Josephson array at offset charge 1/4 on the lattice of corner-sharing octahedra: moment bootstrap

On the infinite lattice of corner-sharing octahedra (the anion sites of a cubic perovskite), each site has a phase θ and an integer charge n = −i∂/∂θ. A site has 8 neighbours. With ν = n − 1/4 and θ_ij = θ_i − θ_j,
H = ½ Σ ν_i² − 0.1 Σ_⟨ij⟩ cos θ_ij.
Bound the ground-state energy per site, e.

Bounds and proved ranges are rounded outwards (lower ends down, upper ends up). Gaps come from the rounded bounds.

A first lower bound is an uncertainty relation. Let C + iS = 0.1 Σ_j exp i(θ − θ_j) around a site, so that C² + S² ≤ 0.64. For A = ν − i(0.6)S, A†A ≥ 0 reads ν² ≥ 0.6C − 0.36S². A site's energy is at least ½ν² − ½C ≥ 0.18C² − 0.2C − 0.1152, so e ≥ −0.171. Using instead ν² ≥ 1/16 and C ≤ 0.8 gives −0.36875.

Trial states give the upper bounds −0.0256 from a mean-field product with ⟨n⟩ = 0.20 and |⟨exp iθ⟩| = 0.64; −0.0274 from a product of clusters of 4 sites.

The bootstrap works with the moments of a large periodic lattice's ground state, which stays a ground state when averaged over the space group, complex conjugation and the global phase. Let 1 be a neighbour of site 0, with a prime for another such neighbour, and average over the choices. Products are Weyl-ordered. Then
e = ½⟨ν²⟩ − 0.4⟨cos(θ₀ − θ₁)⟩.
Minimizing this under constraints that the ground state obeys gives a lower bound. For any operators O, the matrix ⟨O†O′⟩ is positive (positivity), and ⟨[H, O]⟩ = 0 (stationarity). As no O can lower the energy, the matrix G(O, O′) = ½⟨O†[H, O′] + O′†[H, O]⟩ is positive too (stability). For example,
⟨[H, ν₀ exp i(θ₀ − θ₁)]⟩ = −0.05 − 0.35⟨cos(θ₁ − θ₁′)⟩ − ⟨ν₀ν₁ cos(θ₀ − θ₁)⟩ + ⟨ν₀² cos(θ₀ − θ₁)⟩ + 0.05⟨cos(2θ₀ − 2θ₁)⟩ + 0.35⟨cos(2θ₀ − θ₁ − θ₁′)⟩ = 0
G(exp(iθ), exp(iθ)) = 1/2 + ⟨ν⟩
G(exp(−iθ), exp(−iθ)) = 1/2 − ⟨ν⟩
G(exp i(θ₀ − θ₁), exp i(θ₀ − θ₁)) = 1

The first rung is positivity for the operators 1, ν₀, and ν_j and exp ±iθ_0j for the 8 neighbours j of site 0. Later rungs add stationarity and stability, which grow with the moments in use, and these groups of operators (not counting any that the first rung has):
phases (9 operators): exp iθ within one step
doubles (16 operators): exp 2iθ_ij on bonds at site 0
kicks (100 operators): exp iθ_i times 1, ν_i, ν_j or exp iθ_ij, and adjoints, on the same bonds
currents (32 operators): ν_i exp ±iθ_ij there
integers: ⟨O†N(N − 1)O′⟩ is positive for phase factors O, as N = n₀ or n₀ + n_j is a whole number
Each dual certificate is checked in interval arithmetic. Its residual is controlled by a priori bounds from ⟨ν²⟩ ≤ 0.87, which holds because e is at most the energy of n = 0.

Each row keeps the earlier constraints. Where there was a choice, the first column shows the gap that each candidate would leave, and the best was taken. Gaps to −0.0274 are relative to the best trial state's gain over the state n = 0, which is 1/32 + 0.0274 ≈ 0.0587.
gap if added | added | moments | largest matrix | e ≥ | gap | seconds (other candidates excluded)
– | first rung | 24 | 26 | −0.1168 | 152% | 0.02
phases 152%, doubles 112%, kicks 77%, currents 78%, integers 148%, stationarity 152%, stability 152% | kicks | 94 | 50 | −0.0725 | 77% | 0.1
phases 77%, doubles 77%, currents 77%, integers 62%, stationarity 74%, stability 77% | integers | 190 | 50 | −0.0636 | 62% | 0.2
phases 62%, doubles 62%, currents 58%, stationarity 60%, stability 62% | currents | 195 | 58 | −0.0615 | 58% | 0.2
phases 58%, doubles 55%, stationarity 55%, stability 58% | doubles | 212 | 74 | −0.0595 | 55% | 0.3
phases 55%, stationarity 54%, stability 55% | stationarity | 212 | 74 | −0.0590 | 54% | 0.3
phases 54%, stability 54% | phases | 212 | 74 | −0.0590 | 54% | 0.3
– | stability | 229 | 74 | −0.0590 | 54% | 0.4
The last rung has 16 stationarity equations. Its gap is 70% without integers, 60% without currents, 55% without doubles, 55% without stationarity and still 54% without any one of kicks, phases or stability.

Some optimal moments of the first and last rungs follow. They are uncertified, and quantities at an optimum use their unrounded values. Extremizing a moment on the last rung, with the energy held below the best trial state's, proves a range for it. A dash marks a first-rung moment that isn't in e.
moment | first rung | last rung | proved range
⟨ν⟩ | – | −0.06 | −0.22 to 0.16
⟨ν²⟩ | 0.16 | 0.26 | 0.15 to 0.40
⟨cos(θ₀ − θ₁)⟩ | 0.49 | 0.47 | 0.25 to 0.57
⟨ν₀ν₁⟩ | – | −0.03 | −0.10 to 0.08
⟨cos(2θ₀ − 2θ₁)⟩ | – | 0.04 | −0.04 to 0.12
The mean charge ⟨n⟩ = ⟨ν⟩ + 1/4 is strictly between 0 and 1, which excludes a Mott insulator of integer filling. In all, −0.0590 ≤ e ≤ −0.0274. Fitted to the last rung's moments, the operator A ≈ ν₀ + 0.065 − 0.13i Σ_j sin θ_0j + 0.013i Σ_j sin 2θ_0j has ⟨A†A⟩ = 0.0079 before rounding, against 0.26 for its first term alone, so its square is a nearly tight constraint.

With kicks, integers, currents, doubles and stationarity added, at other Josephson couplings:
factor | e ≥ | trial state's e | ⟨ν⟩
1/4 | 0.02954 | 0.03001 | −0.2518 to −0.2451
1/2 | 0.0179 | 0.0264 | −0.27 to −0.04
2 | −0.280 | −0.236 | −0.30 to 0.29
4 | −0.825 | −0.775 | −0.32 to 0.32